Ising model on the checkerboard lattice, with J₁, J₂, J₄ and h

The infinite checkerboard lattice consists of the integer points (x, y) with x + y odd, with metric R² = x² + y². Only symmetries that also keep the grid of points with x and y both even count. Each site has a spin σ = ±1, and H = Σ J σᵢσⱼ − Σ h σᵢ, counting each pair once, with couplings labelled by symmetry class.

class | R² | example | pairs per site
1 | 2 | (1,0) to (0,1) | 2
2 | 4 | (−1,0) to (1,0) | 1
4 | 10 | (3,0) to (0,1) | 4

Bound the ground-state energy per site, E₀, for (J₁, J₂, J₄, h) = (4, 1, −1, 9), (−5, 5, 2, 6), (2, 1, 1, 16), (3, 1, −1, 1), (6, 1, −1, 21), (−8, 1, 3, 2), (−3, 1, −1, 1) and (3, 1, 1, 3).

With spatial averages M = ⟨σ⟩ and C = ⟨σᵢσⱼ⟩, the energy per site is E = 2J₁C₁ + J₂C₂ + 4J₄C₄ − hM. An inequality that holds in every state of a small cluster can be averaged over all the cluster's symmetry images. That makes it a linear constraint on these moments in any configuration, periodic or not. Below, a, b, c, … are the values on a cluster's sites, in order, and brackets give the classes of their pairs. Each step adds a constraint that the last optimum violates, and minimizes E again. The steps were picked from a wider search, with the final certificate known.

For (4, 1, −1, 9), E = −9M + 8C₁ + C₂ − 4C₄. Term by term, E ≥ −22 at the moments (M, C₁, C₂, C₄) = (1, −1, −1, 1).
On the pair a (1,0), b (0,1) [in class 1], L₁ = ⟨(1−a)(1−b)⟩ = 1 − 2M + C₁ ≥ 0. It was −2 at the last optimum; now linear programming gives E ≥ −13 at (0, −1, −1, 1).
On the triangle a (0,−1), b (3,0), c (0,1) [ac in class 2; ab, bc in 4], ⟨(a−b+c)²⟩ = 3 + 2C₂ − 4C₄ ≥ 1, as the sum is odd, so L₂ = 1 + C₂ − 2C₄ ≥ 0. It was −2; now E ≥ −11 at (0, −1, 1, 1).
On (1,0), (3,0), (0,1) [ac in 1; ab in 2; bc in 4], (a−b+c)² ≥ 1 gives L₃ = 1 + C₁ − C₂ − C₄ ≥ 0. It was −2; now E ≥ −29/3 at (0, −1, −1/3, 1/3).
On (−1,0), (1,0), (0,1) [ac, bc in 1; ab in 2], (a+b+c)² ≥ 1 gives L₄ = 1 + 2C₁ + C₂ ≥ 0. It was −4/3; now E ≥ −33/4 at (1/4, −1/2, 0, 1/2).
On a (0,−1), b (1,0), c (3,0), d (0,1) [ab, bd in 1; ad, bc in 2; ac, cd in 4], ⟨(a+b−c+d−1)²⟩ = 5 − 4M + 4C₁ − 4C₄ ≥ 1, so L₅ = 1 − M + C₁ − C₄ ≥ 0. It was −1/4; now E ≥ −22/3 at (1/3, −1/3, −1/3, 1/3).
On the square a (0,−1), b (−1,0), c (1,0), d (0,1) [ab, ac, bd, cd in 1; ad, bc in 2], ⟨(a+b+c+d−1)²⟩ = 5 − 8M + 8C₁ + 4C₂ ≥ 1, so L₆ = 1 − 2M + 2C₁ + C₂ ≥ 0. It was −2/3; now E ≥ −20/3 at (1/3, −1/3, 1/3, 1/3).
The certificate is E + 20/3 = (4/3)L₁ + (1/3)L₃ + (11/3)L₅ + (4/3)L₆, in which no term is negative. From above, a search of periodic cells suggests σ = −1 only where y ≡ 0 mod 3 (6-site cell). Per cell 8 of 12, 2 of 6 and 8 of 24 pairs are antiparallel, which matches the optimum, so E₀ = −20/3.
Relative to the ordering energy (a uniformly random configuration’s energy minus this one’s), 20/3, the gap went 230%, 95%, 65%, 45%, 24%, 10%, 0, and dropping one constraint reopens it to 20% (L₁), 5.0% (L₃), 11% (L₅) or 10% (L₆). For general couplings the multipliers are (4J₄ + 2h − 2J₁ − 2J₂)/3 on L₁, (4J₁ − 2J₂ + 4J₄ − h)/3 on L₃, (2J₂ + h − 4J₁ − 16J₄)/3 on L₅ and (4J₁ + J₂ + 4J₄ − h)/3 on L₆. Varying J₂ alone, the proof holds for −3 ≤ J₂ ≤ 3/2. Below −3 the structure is beaten by σ = +1 everywhere, with moments (1, 1, 1, 1). Above 3/2 it is beaten by σ = −1 only where 3x + y ≡ 1 mod 8 (8-site cell), with moments (1/2, 0, 0, 1/2).

For (−5, 5, 2, 6), E = −6M − 10C₁ + 5C₂ + 8C₄. With L₁ to L₆, E ≥ −29 at (1, 1, −1, −1).
On (−1,0), (1,0) [in class 2], L₇ = ⟨(1−a)(1−b)⟩ = 1 − 2M + C₂ ≥ 0. It was −2; now E ≥ −23 at (0, 1, −1, −1).
On the sites of L₄, (a+b−c)² ≥ 1 gives L₈ = 1 − 2C₁ + C₂ ≥ 0. It was −2; now E ≥ −19 at (1, 1, 1, −1).
On (3,0), (0,1) [in class 4], L₉ = ⟨(1−a)(1−b)⟩ = 1 − 2M + C₄ ≥ 0. It was −2; now E ≥ −13 at (0, 1, 1, −1).
On the sites of L₃, (b+c−a)² ≥ 1 gives L₁₀ = 1 − C₁ − C₂ + C₄ ≥ 0. It was −2, but (0, 1/3, −1/3, −1) still reaches −13.
On the sites of L₂, (a+b+c)² ≥ 1 gives L₁₁ = 1 + C₂ + 2C₄ ≥ 0. It was −4/3; now E ≥ −21/2 at (1/4, 1/2, 0, −1/2).
On the sites of L₅, ⟨(a−b+c+d−1)²⟩ = 5 − 4M − 4C₁ + 4C₄ ≥ 1, so L₁₂ = 1 − M − C₁ + C₄ ≥ 0. It was −1/4; now E ≥ −29/3 at (1/3, 1/3, −1/3, −1/3).
The certificate is E + 29/3 = (10/3)L₈ + (4/3)L₉ + (5/3)L₁₁ + (10/3)L₁₂. Take σ = −1 only where x − y ≡ 0 mod 3 (6-site cell). Per cell 4 of 12, 4 of 6 and 16 of 24 pairs are antiparallel, which matches the optimum, so E₀ = −29/3.
Relative to the ordering energy, 29/3, the gap went 200%, 138%, 97%, 34%, 34%, 8.6%, 0, and dropping one constraint reopens it to 55% (L₈), 34% (L₁₁) or 8.6% (L₁₂). Dropping just L₉ costs nothing. The simpler choice of σ = −1 only at (0,1), with periods (2,2), (2,−2) (4-site √2×√2 cell) has moments (1/2, 0, 0, 0), so the certificate's nonzero terms are L₈ = 1, L₁₁ = 1 and L₁₂ = 1/2, and it lies (10/3)·1 + (5/3)·1 + (10/3)·(1/2) = 20/3 above the lower bound.

For (2, 1, 1, 16), E = −16M + 4C₁ + C₂ + 4C₄. With L₁ to L₁₂, E ≥ −8 at (1/2, 0, 0, 0).
The certificate is E + 8 = 3L₁ + (1/2)L₆ + (1/2)L₇ + 4L₉. Take σ = −1 only at (0,1), with periods (2,2), (2,−2) (4-site √2×√2 cell). Per cell 4 of 8, 2 of 4 and 8 of 16 pairs are antiparallel, which matches the optimum, so E₀ = −8.
Relative to the ordering energy, 8, dropping one constraint reopens the gap to 13% (L₁), 4.2% (L₆), 4.2% (L₇) or 25% (L₉). As C₂ = −L₁ + (1/2)L₆ + (1/2)L₇, any configuration within ε of E₀ has −(1/3)ε ≤ C₂ ≤ ε.

For (3, 1, −1, 1), E = −M + 6C₁ + C₂ − 4C₄. With L₁ to L₁₂, E ≥ −5 at (0, −1/2, 0, 1/2).
The certificate is E + 5 = L₂ + 2L₃ + (3/2)L₄ + (1/2)L₆. Take σ = −1 only where 3x + y ≡ 1, 3 mod 8 (8-site cell). Per cell 12 of 16, 4 of 8 and 8 of 32 pairs are antiparallel, which matches the optimum, so E₀ = −5.
Relative to the ordering energy, 5, dropping one constraint reopens the gap to 20% (L₂), 60% (L₃) or 40% (L₄). Dropping just L₆ costs nothing. For general couplings the multipliers are (J₂ − J₁ − 6J₄)/4 on L₂, (J₁ − J₂ − 2J₄)/2 on L₃, (3J₁ + J₂ + 2J₄ − 2h)/4 on L₄ and h/2 on L₆. Varying h alone, the proof holds for 0 ≤ h ≤ 4.

For (6, 1, −1, 21), E = −21M + 12C₁ + C₂ − 4C₄. With L₁ to L₁₂, E ≥ −25/2 at (1/2, 0, 0, 1/2).
The certificate is E + 25/2 = 9L₁ + (3/4)L₂ + (5/2)L₅ + (1/4)L₆. Take σ = −1 only where 3x + y ≡ 1 mod 8 (8-site cell). Per cell 8 of 16, 4 of 8 and 8 of 32 pairs are antiparallel, which matches the optimum, so E₀ = −25/2.
Relative to the ordering energy, 25/2, dropping one constraint reopens the gap to 22% (L₁), 4.0% (L₅) or 1.3% (L₆). Dropping just L₂ costs nothing. As C₄ = 1/2 − (1/4)L₂ − (1/2)L₅ + (1/4)L₆, any configuration within ε of E₀ has 1/2 − (1/3)ε ≤ C₄ ≤ 1/2 + ε.

For (−8, 1, 3, 2), E = −2M − 16C₁ + C₂ + 12C₄. With L₁ to L₁₂, E ≥ −14 at (0, 1/2, 0, −1/2).
The certificate is E + 14 = (17/4)L₈ + (11/2)L₁₀ + (9/4)L₁₁ + 2L₁₂. Take σ = −1 only where x − y ≡ 1, 3 mod 8 (8-site cell). Per cell 4 of 16, 4 of 8 and 24 of 32 pairs are antiparallel, which matches the optimum, so E₀ = −14.
Relative to the ordering energy, 14, dropping one constraint reopens the gap to 40% (L₈), 79% (L₁₀), 21% (L₁₁) or 3.6% (L₁₂). The simpler choice of σ = −1 only where x − y ≡ 0 mod 3 (6-site cell) has moments (1/3, 1/3, −1/3, −1/3), so the certificate's nonzero term is L₁₀ = 2/3, and it lies (11/2)·(2/3) = 11/3 above the lower bound.

For (−3, 1, −1, 1), E = −M − 6C₁ + C₂ − 4C₄. With L₁ to L₁₂, E ≥ −10 at (1, 1, 1, 1).
The certificate is E + 10 = L₂ + (1 − M) + 6(1 − C₁) + 2(1 − C₄). Take σ = +1 everywhere. Per cell 0 of 4, 0 of 2 and 0 of 8 pairs are antiparallel, which matches the optimum, so E₀ = −10.
For general couplings the multipliers are J₂ on L₂, h on (1 − M), −2J₁ on (1 − C₁) and −2J₂ − 4J₄ on (1 − C₄). Varying h alone, the proof holds for h ≥ 0.

For (3, 1, 1, 3), E = −3M + 6C₁ + C₂ + 4C₄. With L₁ to L₁₂, E ≥ −9 at (0, −1, 1, −1).
The certificate is E + 9 = (3/2)L₆ + 3(1 + C₁) + (1/2)(1 − C₂) + 4(1 + C₄). Take σ = −1 only where x ≡ 1 mod 2 (2-site cell). Per cell 4 of 4, 0 of 2 and 8 of 8 pairs are antiparallel, which matches the optimum, so E₀ = −9.
As M = −(1/2)L₆ + (1 + C₁) − (1/2)(1 − C₂), any configuration within ε of E₀ has −ε ≤ M ≤ (1/3)ε.

The searches whose results were kept took 0.3 s.